Bounds on the lowest ²Σ⁺ and ⁴Σ⁺ levels of LiHeH₂⁴⁺ (line with spacings R, 2R and R, R = 1.25 bohr)

Three electrons move in the continuum around fixed nuclei: H(1), Li, He and H(2) lie on a line in that order, with spacings R, 2R and R, where R = 1.25. In atomic units Ĥ = h₁ + h₂ + h₃ + 1/r₁₂ + 1/r₁₃ + 1/r₂₃, with h = −∇²/2 − 1/r_H(1) − 3/r_Li − 2/r_He − 1/r_H(2). Energies omit the nuclear repulsion, 2/1.25 + 3/1.25 + 6/2.5 + 2/3.75 + 3/3.75 + 1/5 ≈ 7.933. The point group is C∞v, of whose rotations about the z axis only multiples of 45° are used to sort the states. In each of the sectors ²Σ⁺ (totally symmetric) and ⁴Σ⁺, the levels are E₀ ≤ E₁ ≤ …, with each multiplet counted once. Enclose E₀.

Bounds are rounded outwards (lower ones and ρ down, upper ones up). Percentage gaps come from the printed numbers.

The simplest bound unites the centres. With the hydrogen-like g_A = −∇²/2 − 7/r_A, h = (1/7)g_H(1) + (3/7)g_Li + (2/7)g_He + (1/7)g_H(2), so dropping the repulsion and filling each g's shells gives at least −55.125 for doublets (1s² 2s) and −36.75 for quartets (1s 2s 2p). The states of h below −1.16 are counted by the eigenvalues above 1 of its Birman–Schwinger kernel. Expanding that in 2024 Sturmians, with a bound on the rest, shows that eigenvalue number 27 is at most 0.99, so there are only 26: 10×σ + 5×π + 2×δ + φ. Gaussian orbitals |i⟩ approximate those, and 5×σ + 2×π more allow for correlation. Bounds on their residuals prove h ≥ Σ eᵢ|i⟩⟨i| − 1.16(1 − P), where P projects on all 35. These are the main ones used below, with their radius about the centre of charge, their mean inverse distance from each kind of centre (which shows where they sit) and their e:

orbital | √⟨r²⟩ | ⟨1/r_H(1)⟩ | ⟨1/r_Li⟩ | ⟨1/r_He⟩ | ⟨1/r_H(2)⟩ | e
1σ | 1.23 | 0.81 | 3.00 | 0.40 | 0.27 | −6.375
2σ | 1.66 | 0.27 | 0.41 | 2.00 | 0.82 | −4.271
3σ | 2.09 | 1.23 | 0.89 | 0.41 | 0.30 | −3.126
4σ | 2.04 | 0.58 | 0.81 | 0.58 | 0.55 | −2.784
1π | 1.8 | 0.57 | 0.83 | 0.42 | 0.28 | −2.726
5σ | 2.6 | 0.29 | 0.42 | 0.82 | 0.96 | −2.336
6σ | 2.6 | 0.58 | 0.51 | 0.52 | 0.34 | −1.800
1δ | 2.6 | 0.36 | 0.45 | 0.37 | 0.28 | −1.726
1φ | 3.6 | 0.27 | 0.31 | 0.29 | 0.24 | −1.188

Without repulsion a configuration has its bare energy, the sum of its e. Bazley's projection restores part of the repulsion: by Cauchy–Schwarz, 1/r₁₂ is at least the operator that is (Q r₁₂ Q)⁻¹ on a set Q of orbital pairs and 0 elsewhere. One use of it is to split Ĥ into pairs, as half the sum of hᵢ + hⱼ + 2/rᵢⱼ. Each term is then above −9.864 (³Σ⁺) as a triplet and −9.897 (¹Σ⁺) as a singlet. That gives (3/4)(−9.864 − 9.897) ≥ −14.821 for doublets, which have on average 3/2 pairs of each kind, and (3/2)(−9.864) ≥ −14.796 for quartets, whose three pairs are all triplets. With the three projected repulsions kept together, a state with an electron outside P is only known to lie above the other two electrons' bound plus that electron's −1.16. That is a ceiling on the bounds, at −11.174 − 1.16 = −12.334 for doublets and −10.250 − 1.16 = −11.410 for quartets. With all pairs in Q, the sectors with the lowest bounds are:

sector | lowest configuration | bare | configurations | E₀ ≥
²Σ⁺ | (1σ)² 2σ | −6.375 − 6.375 − 4.271 = −17.021 | 2058 | −14.661
²Π | (1σ)² 1π | −6.375 − 6.375 − 2.726 = −15.476 | 2532 | −12.784
²Δ | (1σ)² 1δ | −6.375 − 6.375 − 1.726 = −14.476 | 1676 | ceiling
²Φ | (1σ)² 1φ | −6.375 − 6.375 − 1.188 = −13.938 | 1036 | ceiling
⁴Σ⁺ | 1σ 2σ 3σ | −6.375 − 4.271 − 3.126 = −13.772 | 841 | −12.330
⁴Π | 1σ 2σ 1π | −6.375 − 4.271 − 2.726 = −13.372 | 1180 | −11.926
⁴Δ | 1σ 2σ 1δ | −6.375 − 4.271 − 1.726 = −12.372 | 760 | ceiling
⁴Φ | 1σ 2σ 1φ | −6.375 − 4.271 − 1.188 = −11.834 | 468 | ceiling
⁴Σ⁻ | 1σ (1π)² | −6.375 − 2.726 − 2.726 = −11.827 | 536 | ceiling

The next bare energies in ²Σ⁺ are (1σ)² 3σ at −15.876, (1σ)² 4σ at −15.534 and (1σ)² 5σ at −15.086. The next bare energies in ⁴Σ⁺ are 1σ 2σ 4σ at −13.430, 1σ 2σ 5σ at −12.982 and 1σ 2σ 6σ at −12.446. With Q limited to pairs of the lowest orbitals (49 s in all), the ceiling and the first two levels' bounds are:

orbitals | ²Σ⁺ ceiling | E₀ ≥ | E₁ ≥ | ⁴Σ⁺ ceiling | E₀ ≥ | E₁ ≥
2 | −12.539 | −14.892 | −14.506 | −11.428 | −13.395 | −13.053
3 | −12.531 | −14.878 | −14.156 | −11.422 | −13.047 | −12.599
4 | −12.494 | −14.833 | −13.671 | −11.417 | −12.594 | −12.395
7 | −12.481 | −14.817 | −13.285 | −11.415 | −12.389 | −12.075
11 | −12.474 | −14.806 | −13.268 | −11.414 | −12.378 | −12.055
18 | −12.462 | −14.795 | −13.256 | −11.413 | −12.367 | −12.050
26 | −12.461 | −14.793 | −13.253 | −11.413 | −12.365 | −12.045
30 | −12.435 | −14.762 | −13.221 | −11.411 | −12.351 | −12.027
35 | −12.334 | −14.661 | −13.118 | −11.410 | −12.330 | −12.010

For a normalized ψ of K symmetrized correlated Gaussians, λ = ⟨Ĥ⟩ is an upper bound and r = (Ĥ − λ)ψ is the residual. If λ < ρ ≤ E₁, then (Ĥ − E₀)(Ĥ − ρ) ≥ 0, which gives Temple's E₀ ≥ λ − ‖r‖²/(ρ − λ). Even with half its kinetic energy, h is certified to stay above −13. So with T the electrons' kinetic energy and any s > 0, Ĥ + c ≥ (T + s)/2 for c = 39 + s/2. Dividing the product by Ĥ + c discounts the residual's short wavelengths, and gives the weighted bound E₀ ≥ λ − μ(ρ + c)/(ρ − λ) for a certified μ ≥ 2⟨r|(T + s)⁻¹|r⟩. Both norms are rounded up far enough to cover the rounding of λ.

²Σ⁺ has ρ = −13.118, s = 10 and c = 44:

K | λ | ‖r‖² | μ | Temple's bound | weighted bound | seconds
4 | −14.324 | 30.3 | 0.257 | −39.5 | −20.905 | 0.4
8 | −14.429 | 22.7 | 0.107 | −31.8 | −16.950 | 0.8
16 | −14.480 | 15.1 | 0.0434 | −25.6 | −15.465 | 1.8
32 | −14.498 | 9.45 | 0.0134 | −21.35 | −14.798 | 4.8
64 | −14.5043 | 4.29 | 0.00351 | −17.60 | −14.5825 | 16
128 | −14.5056 | 2.62 | 0.000760 | −16.40 | −14.5226 | 57
256 | −14.50594 | 1.25 | 0.000167 | −15.407 | −14.50966 | 220

In the last row ρ − λ = 1.38794, so the weighted bound subtracts 0.000167·30.882/1.38794 ≤ 0.00372.

⁴Σ⁺ has ρ = −12.01, s = 10 and c = 44:

K | λ | ‖r‖² | μ | Temple's bound | weighted bound | seconds
4 | −12.004 | 23.1 | 0.257 | no bound | no bound | 0.4
8 | −12.150 | 21.5 | 0.162 | −165.8 | −49.167 | 0.8
16 | −12.236 | 12.5 | 0.0754 | −67.6 | −22.909 | 1.8
32 | −12.276 | 8.98 | 0.0307 | −46.1 | −15.969 | 4.4
64 | −12.292 | 5.38 | 0.00978 | −31.4 | −13.402 | 16
128 | −12.296 | 3.02 | 0.00269 | −22.9 | −12.597 | 55
256 | −12.2976 | 1.52 | 0.000555 | −17.59 | −12.3594 | 220

In the last row ρ − λ = 0.2876, so the weighted bound subtracts 0.000555·31.99/0.2876 ≤ 0.0618.

Here are the lower bounds together. In brackets is each one's gap to the best upper bound, relative to the ionization energy (the ion's ground energy, from a separate trial function, less this level's upper bound: −11.024 + 14.505 = 3.481 for ²Σ⁺) and the mean electron repulsion (1.384 for ⁴Σ⁺).

method | ²Σ⁺ | ⁴Σ⁺
united centres | −55.125 (1167%) | −36.75 (1767%)
bare | −17.021 (72%) | −13.772 (107%)
pairs | −14.821 (9.1%) | −14.796 (181%)
Bazley, 35 orbitals | −14.661 (4.5%) | −12.330 (2.3%)
Temple | −15.407 (26%) | −17.59 (382%)
weighted | −14.50966 (0.11%) | −12.3594 (4.5%)
E₀ ∈ | [−14.50966, −14.50594] | [−12.330, −12.2976]

⁴Σ⁺ − ²Σ⁺ is in [2.17594, 2.21206], and the first row whose bound on ⁴Σ⁺ proves that order is "bare". Adding at least 7.933 for the centres puts ²Σ⁺ above −6.577, at least 2.645 above separated ground-state Li⁺ + He⁺ + H⁺ + H⁺ (at most −(3 − 5/16)² − 2 ≤ −9.222, by a screened 1s² trial function). Adding at least 7.933 for the centres puts ⁴Σ⁺ above −4.397, at least 2.603 above separated ground-state Li²⁺ + He⁺ + H + H⁺ (−9/2 − 2 − 1/2 = −7). The lowest doublet is ²Σ⁺, as the same methods give ²Π ≥ −12.784 and at least −12.334 in every other sector. The lowest quartet is ⁴Σ⁺, as the same methods give ⁴Π ≥ −11.926 and at least −11.410 in every other sector. The last trial functions have these means, which are not bounds (Σ runs over the electrons or their pairs, and equivalent centres are averaged):

state | kinetic energy | r₁₂ | Σ1/rᵢⱼ | Σ1/r_H(1) | Σ1/r_Li | Σ1/r_He | Σ1/r_H(2)
²Σ⁺ | 9.346 | 2.14 | 2.332 | 1.926 | 5.755 | 2.794 | 1.405
⁴Σ⁺ | 8.044 | 2.71 | 1.384 | 2.390 | 4.176 | 2.718 | 1.372